A quantum dot of ten unit cubes in two layers

Layer 1:
· · A B ·
C D · · ·

Layer 2:
· E F G H
· I J · ·

Layers are stacked along z, with x to the right and y up the page. Bound the lowest eigenvalue λ of the continuum −∇² in the union of A to J, with ψ = 0 on its surface. Which shared faces matter most to the lower bound?

Bounds are rounded outwards (lower ones down, upper ones up). Gaps and losses come from the printed bounds.

Enlarging the dot lowers λ, so the enclosing 5×2×2 box gives λ ≥ π²(1/25 + 1/4 + 1/4) ≥ 5.329. The ball of the same volume 10, with a radius just under 1.3366, lies lower too (Faber–Krahn), so λ ≥ π²/1.3366² ≥ 5.524. Along a wall-to-wall chord of length ℓ, the kinetic energy is at least π²/ℓ² per unit probability. Summed over the axis-parallel chords through a point, 1/ℓ² is 1/16 + 1/4 + 1/4 = 9/16 in F; 1/4 + 1/4 + 1/4 = 3/4 in I; 1/16 + 1/4 + 1 = 21/16 in E and G; 1/4 + 1/4 + 1 = 3/2 in A, B, D and J; 1/16 + 1 + 1 = 33/16 in H; 1/4 + 1 + 1 = 9/4 in C. So λ ≥ 9π²/16 ≥ 5.551.

A plane section, which costs at least its own lowest level (certified separately), can replace two of the chords. Each cube then pays for its section and for the chord normal to it.

normal | sections and their lower bounds | a cheapest cube | λ ≥
x | AFJ, DEI 9.58; BG 12.33; C, H 19.73 | E: 9.58 + π²/16 | 10.19
y | ABEFGH 4.48; CDIJ 8.58 | E: 4.48 + π²/4 | 6.94
z | EFGHIJ 4.69; AB, CD 12.33 | F: 4.69 + π²/4 | 7.15

The inscribed 2×1×2 box ABFG gives λ ≤ 3π²/2 ≤ 14.81. A better trial state mixes the normalized ground states of four boxes, each extended by zero: u₁ on ABFG (2×1×2, level 14.81), u₂ on EFIJ (2×2×1, level 14.81), u₃ on EFGH (4×1×1, level 20.36) and u₄ on DI (1×1×2, level 22.21). Where they overlap, (∫uᵢuⱼ, ∫∇uᵢ·∇uⱼ) is (0.114, 0.283) for u₁u₂; (0.509, 6.60) for u₁u₃; (0.360, 4.67) for u₂u₃; (0.216, 1.61) for u₂u₄. These are rounded to the safe side, and ψ = 9u₁ + 10u₂ + u₃ + u₄ has ∫ψ² ≥ 224.202 and ∫|∇ψ|² ≤ 3018.52, so λ ≤ 13.47.

Hersch's method gives each shared face its own number p, and adds p∫ψ² over that face to the energy on one side and −p∫ψ² on the other, which changes nothing in total. Each cube then separates into intervals with these Robin coefficients at their ends (∞ at walls), and λ is at least the lowest cube's level. The table gives each interval's two coefficients and its ground state, with rounded constants and coordinates measured within the cube, and adds up the exact levels, each rounded down.

cube | x ends: ground state | y | z | level ≥
A | (∞, 0.9): sin(1.99x) | (∞, ∞): sin(πy) | (∞, −1.7): sinh(1.55z) | 3.97 + 9.86 − 2.42 = 11.41
B | (−0.9, ∞): sin(0.542(1−x)) | (∞, ∞): sin(πy) | (∞, −0.6): sin(1.05z) | 0.29 + 9.86 + 1.10 = 11.25
C | (∞, −2.9): sinh(2.88x) | (∞, ∞): sin(πy) | (∞, ∞): sin(πz) | −8.31 + 9.86 + 9.86 = 11.41
D | (2.9, ∞): sin(2.44(1−x)) | (∞, ∞): sin(πy) | (∞, −2.1): sinh(2.03z) | 5.96 + 9.86 − 4.12 = 11.70
E | (∞, −0.9): sin(0.542x) | (−0.5, ∞): sin(1.17(1−y)) | (∞, ∞): sin(πz) | 0.29 + 1.35 + 9.86 = 11.50
F | (0.9, 1.5): cos(1.39x − 0.57) | (1.2, ∞): sin(2.09(1−y)) | (1.7, ∞): sin(2.22(1−z)) | 1.94 + 4.37 + 4.94 = 11.25
G | (−1.5, 2.9): sinh(1.45(1−x) + 0.55) | (∞, ∞): sin(πy) | (0.6, ∞): sin(1.88(1−z)) | −2.09 + 9.86 + 3.53 = 11.30
H | (−2.9, ∞): sinh(2.88(1−x)) | (∞, ∞): sin(πy) | (∞, ∞): sin(πz) | −8.31 + 9.86 + 9.86 = 11.41
I | (∞, 0.1): sin(1.63x) | (∞, 0.5): sin(1.84y) | (2.1, ∞): sin(2.31(1−z)) | 2.66 + 3.37 + 5.33 = 11.36
J | (−0.1, ∞): sin(1.50(1−x)) | (∞, −1.2): sinh(0.790y) | (∞, ∞): sin(πz) | 2.26 − 0.63 + 9.86 = 11.49

Hence λ ≥ 11.25, set by B and F, which beats the planes' 10.19. Subdividing tightens this. Each row below uses the optimal p on its grid for the lower bound, and Rayleigh–Ritz with piecewise triquadratic functions for the upper one. Graded parts grow as 1:3:5 from both ends.

parts per side | numbers p | functions | lower | upper | gap/upper | time
1 | 11 | 23 | 11.37 | 12.96 | 12% | 10 ms
2 equal | 164 | 375 | 11.84 | 12.75 | 7.1% | 40 ms
4 equal | 1616 | 3983 | 12.22 | 12.64 | 3.3% | 0.3 s
4 graded | 1616 | 3983 | 12.32 | 12.62 | 2.4% | 0.3 s
6 graded | 5796 | 14663 | 12.44 | 12.60 | 1.3% | 2.2 s

The undivided cubes give 11.37 with optimal p. Here one face at a time is held at p = 0, a plain Neumann cut, and the others are re-optimized.

face | size of its best p | λ ≥ | loss
A–F | 1.73 | 10.25 | 1.12
F–J | 1.25 | 10.49 | 0.88
D–I | 2.18 | 10.72 | 0.65
F–G | 1.43 | 10.90 | 0.47
E–F | 0.97 | 11.04 | 0.33
C–D | 2.91 | 11.23 | 0.14
A–B | 0.95 | 11.26 | 0.11
E–I | 0.48 | 11.29 | 0.08
G–H | 2.91 | 11.32 | 0.05
B–G | 0.50 | 11.34 | 0.03
I–J | 0.09 | 11.37 | <0.01

The largest p, 2.91 at C–D (tied with one other), isn't the most needed: its two cubes hold 0.8% of the best trial state, and those of A–F hold 50%.